Contact forces on a line: energy bounds for AAABBB with masses 2 : 1

Particles on a continuous line, at zero total momentum, have H = Σpᵢ²/2mᵢ − Σgᵢⱼ δ(xᵢ − xⱼ), with ħ = 1, masses m_A = 2 and m_B = 1, and couplings g_AA = 3, g_AB = 3 and g_BB = −1. Like particles are bosons. Bound the bottom E of the spectrum of AAABBB, and test its stability.

Bounds given as decimals are rounded outwards (lower ones down, upper ones up), and decimal values of ε down. Percentages come from the printed numbers.

Pairs. If the kinetic energy is shared out as Σaᵢⱼpᵢⱼ², with pᵢⱼ conjugate to xᵢ − xⱼ, each attractive pair contributes at least −g²/4a. With μ the reduced mass, the naive a = 1/(10μ) drops the pairs' overall motion, and Hall and Post's a = (mᵢ + mⱼ)/(2μΣm) does not. Their optimized version also mixes spectators' momenta into each pᵢⱼ (particles are numbered alphabetically). Percentages are gaps to the best upper bound, relative to its size.
The attractive pairs AA and AB get a = (1/10, 3/20) and E ≥ 3 × (−45/2) + 9 × (−15) = −405/2 (185%), or a = (2/9, 1/4) and E ≥ 3 × (−81/8) + 9 × (−9) = −891/8 (57%). With p₁₂ = (p₁ − p₂)/2 and p₁₄ = (p₁ − p₄)/2 + (57/280)(p₂ + p₃) + (69/280)(p₅ + p₆), the shares can be a = (0.22821, 0.29907), rounded down, and E ≥ −97.29 (37%).

Orderings. Cut space into the orderings of the particles, and split each contact's g into shares y and y′ for the two orderings that meet there. In one ordering, give the particles numbers u that step up by y from left to right. Completing the squares |∂ᵢΨ + 2mᵢuᵢΨ|², with Σmu shifted to 0, absorbs those shares and leaves the energy ε = −2[Σmu² − (Σmu)²/Σm], so E ≥ min ε. One choice is y = g/2. Another is Barta's, 2mᵢuᵢ = −∂ᵢ ln ψ for ψ = exp(−Σκᵢⱼ|xᵢ − xⱼ|) with κ = μg, and then ε is ψ's local energy. Mirror images are counted together.
Here κ = 3 (AA), 2 (AB) and −1/2 (BB).
ordering | ε for y = g/2 | 2mu from ψ | its ε
AAABBB | −44 | −12, −6, 0, 7, 6, 5 | −100
AABABB | −760/9 | −12, −6, 3, 4, 6, 5 | −84
AABBAB | −508/9 | −12, −6, 3, 2, 8, 5 | −80
AABBBA | −256/9 | −12, −6, 3, 2, 1, 12 | −88
ABAABB | −718/9 | −12, −1, −2, 4, 6, 5 | −72
ABABAB | −117 | −12, −1, −2, 2, 8, 5 | −68
ABABBA | −72 | −12, −1, −2, 2, 1, 12 | −76
ABBAAB | −58 | −12, −1, −2, 2, 8, 5 | −68
BAAABB | −586/9 | −5, −8, −2, 4, 6, 5 | −64
BAABAB | −100 | −5, −8, −2, 2, 8, 5 | −60
Halving is limited by ABABAB, where u = (0, 3/2, 3, 9/2, 6, 15/2) and E ≥ −2[675/4 − (63/2)²/9] = −117 (64%). Barta's choice is limited by AAABBB, and gives E ≥ −100 (41%).

Best shares. Maximizing min ε, with y + y′ ≥ g at each contact, is a convex problem, whose solution is rounded here. The last column compares its multipliers with the orderings' probabilities in the best one-term trial state, each rounded so that they add up to 1.
ordering | y | ε | probability
AAABBB | 1.5, 1.5, 2.627, −0.5, −0.5 | −71.63 | 0.098 / 0.071
AABABB | 1.5, 2.155, 0.373, 1.561, −0.5 | −71.65 | 0.095 / 0.081
AABBAB | 1.5, 2.387, −0.5, 1.439, 0.625 | −71.64 | 0.072 / 0.068
AABBBA | 1.5, 2.603, −0.5, −0.5, 2.375 | −71.64 | 0.035 / 0.031
ABAABB | 1.758, 0.845, 1.5, 1.74, −0.5 | −71.64 | 0.112 / 0.105
ABABAB | 1.933, 0.613, 1.211, 1.26, 0.733 | −71.61 | 0.086 / 0.089
ABABBA | 2.105, 0.397, 1.5, −0.5, 2.267 | −71.62 | 0.042 / 0.041
ABBAAB | 2.096, −0.5, 1.789, 1.5, 0.895 | −71.63 | 0.085 / 0.089
BAAABB | 1.242, 1.5, 1.5, 1.966, −0.5 | −71.64 | 0.208 / 0.230
BAABAB | 1.067, 1.5, 1.5, 1.034, 0.904 | −71.63 | 0.167 / 0.195
So E ≥ −71.65, and with six decimals in y, E ≥ −71.63 (0.66%, 0.1 s).

Upper bounds. The state exp(−Σ c × gap between neighbours) is continuous if each rate c depends only on the two groups that the gap separates, and an ordering then has weight Π1/c, as does its mirror image.
Barta's ψ has c = 12 (A|AABBB), 5 (B|AAABB), 18 (AA|ABBB), 13 (AB|AABB), 11 (BB|AAAB), 18 (AAA|BBB) and 15 (AAB|ABB), and the weighted mean of its ε gives E ≤ −70.50. Rates (12, 5.5, 17, 13, 11, 17, 15) give −70.80, and a sum of six such terms gives −71.16 (11 s).

Result. The same method bounds the fragments, whose energies are the break-up thresholds. For the whole cluster, −71.63 ≤ E ≤ −71.16. The thresholds obey E(AAABB) ≥ −55.31, E(AAAB) + E(BB) ≥ −37.34, E(AABBB) ≥ −29.47 and E(AABB) + E(AB) ≥ −25.31, and the rest are no lower than the last, so AAABBB is stable by at least 15.